Rabi model: lowest level of a sector

A doublet (σz = ±1, σ₊ = σ₋† = |↑⟩⟨↓|) couples to an untruncated oscillator a. In units of a's quantum,
H = a†a + 0.25σz + 0.4(a + a†)(σ₊ + σ₋).
Enclose the lowest energy E among the states that H connects to |0,↓⟩ (no quanta).

Bounds, which may include a small safety margin, are rounded outwards (lower ones down, upper ones up). Gaps, misses and percentage errors come from the printed numbers.

aσ₊ annihilates |0,↓⟩, and a†σ₊ and a†σ₋ alternately generate |0,↓⟩, |1,↑⟩, |2,↓⟩, |3,↑⟩, |4,↓⟩, …. In this chain d(n) = ⟨n|H|n⟩ and β(n) = ⟨n−1|H|n⟩², counting sites from 0.
|2j,↓⟩: d(2j) = 2j − 0.25, β(2j) = 0.16(2j).
|2j+1,↑⟩: d(2j+1) = (2j+1) + 0.25 = 2j + 1.25, β(2j+1) = 0.16(2j+1).
Thus d = −0.25, 1.25, 1.75, 3.25, 3.75, 5.25, 5.75, 7.25, … and β = 0, 0.16, 0.32, 0.48, 0.64, 0.8, 0.96, 1.12, ….

For any weight q > 0, a link can lower the energy by at most qψ(n)² + (β/q)ψ(n−1)², by a completed square. So H ≥ diag R, with R(n) = d(n) − q(n) − β(n+1)/q(n+1) and q(0) = 0. The weights q(2j) = 2j and q(2j+1) = 2j+1 give
R(2j) = 2j − 0.25 − 2j − 0.16 = −0.41,
R(2j+1) = 2j + 1.25 − (2j+1) − 0.16 = 0.09.
So R = −0.41, 0.09, −0.41, 0.09, −0.41, … and E ≥ R(0) = −0.41.

Now keep sites 0 to 3 exact. For the tail, q(2j) = 0.8(2j) and q(2j+1) = 0.8(2j+1) give
R(2j) = 2j − 0.25 − 0.8(2j) − 0.2 = 0.4j − 0.45,
R(2j+1) = 2j + 1.25 − 0.8(2j+1) − 0.2 = 0.4j + 0.25.
Beyond site 3, R(n) ≥ R(4) = 0.35 ≥ x = −0.3606, so there the pivots of H − x, eliminated inwards by p(n) = d(n) − x − β(n+1)/p(n+1), are at least q(n). From q(4) = 3.2, rounding down:
p(3): 3.6106 − 0.64/3.2 → 3.4106
p(2): 2.1106 − 0.48/3.4106 → 1.9698
p(1): 1.6106 − 0.32/1.9698 → 1.4481
p(0): 0.1106 − 0.16/1.4481 → 0.0001
All are positive, so E ≥ −0.3606. The state ψ = (50, −14, 4, −1) has Σψ² = 2713 and Σdψ² = −625 + 245 + 28 + 3.25 = −348.75, and the links subtract 2(700√0.16 + 56√0.32 + 4√0.48) ≥ 628.89, so ⟨H⟩ ≤ (−348.75 − 628.89)/2713 ≤ −0.3603.

The coupling lowers the level by S = d(0) − E ≈ 0.110. Each row is a separate certificate, whose pivots keep more digits than the worked ones.
last site kept | lower (pivots) | upper (chain cut there) | gap/S | time
1 | −0.364 | −0.349 | 0.14 | 3 ms
2 | −0.3609 | −0.3597 | 0.011 | 4 ms
3 | −0.360495 | −0.360449 | 4.2e-4 | 4 ms
4 | −0.3604858 | −0.3604839 | 1.7e-5 | 4 ms
5 | −0.360485263 | −0.360485211 | 4.7e-7 | 4 ms

The bound −0.41 misses by 45% of S, of which 71% is ⟨R⟩ − R(0) and 29% the dropped squares. Uncertified, ⟨a†a⟩ ≈ 0.0828 and ⟨σz⟩ ≈ −0.859.

Second-order perturbation theory about site 0 gives −0.25 − 0.16/1.5 ≈ −0.3566667, which is too high by 3.5% of S. Fourth order adds (0.16/1.5²)(0.16/1.5 − 0.32/2) ≈ −0.0037926, and the sum, −0.3604593, is too high by 0.024% of S. Without the odd links (rotating-wave approximation) the lowest level is the unpaired |0,↓⟩, at −0.25, which is too high by 100% of S.

With the couplings scaled by λ, new round weights, and the miss and S taken from each row's upper bound:
λ | bound from the least R | E | its miss/S
0.25 | −0.26000 | [−0.25669, −0.25668] | 50%
0.5 | −0.2900 | [−0.2770, −0.2769] | 49%
1.5 | −0.610 | [−0.510, −0.509] | 39%
2 | −0.890 | [−0.737, −0.736] | 32%
3 | −1.690 | [−1.468, −1.467] | 18%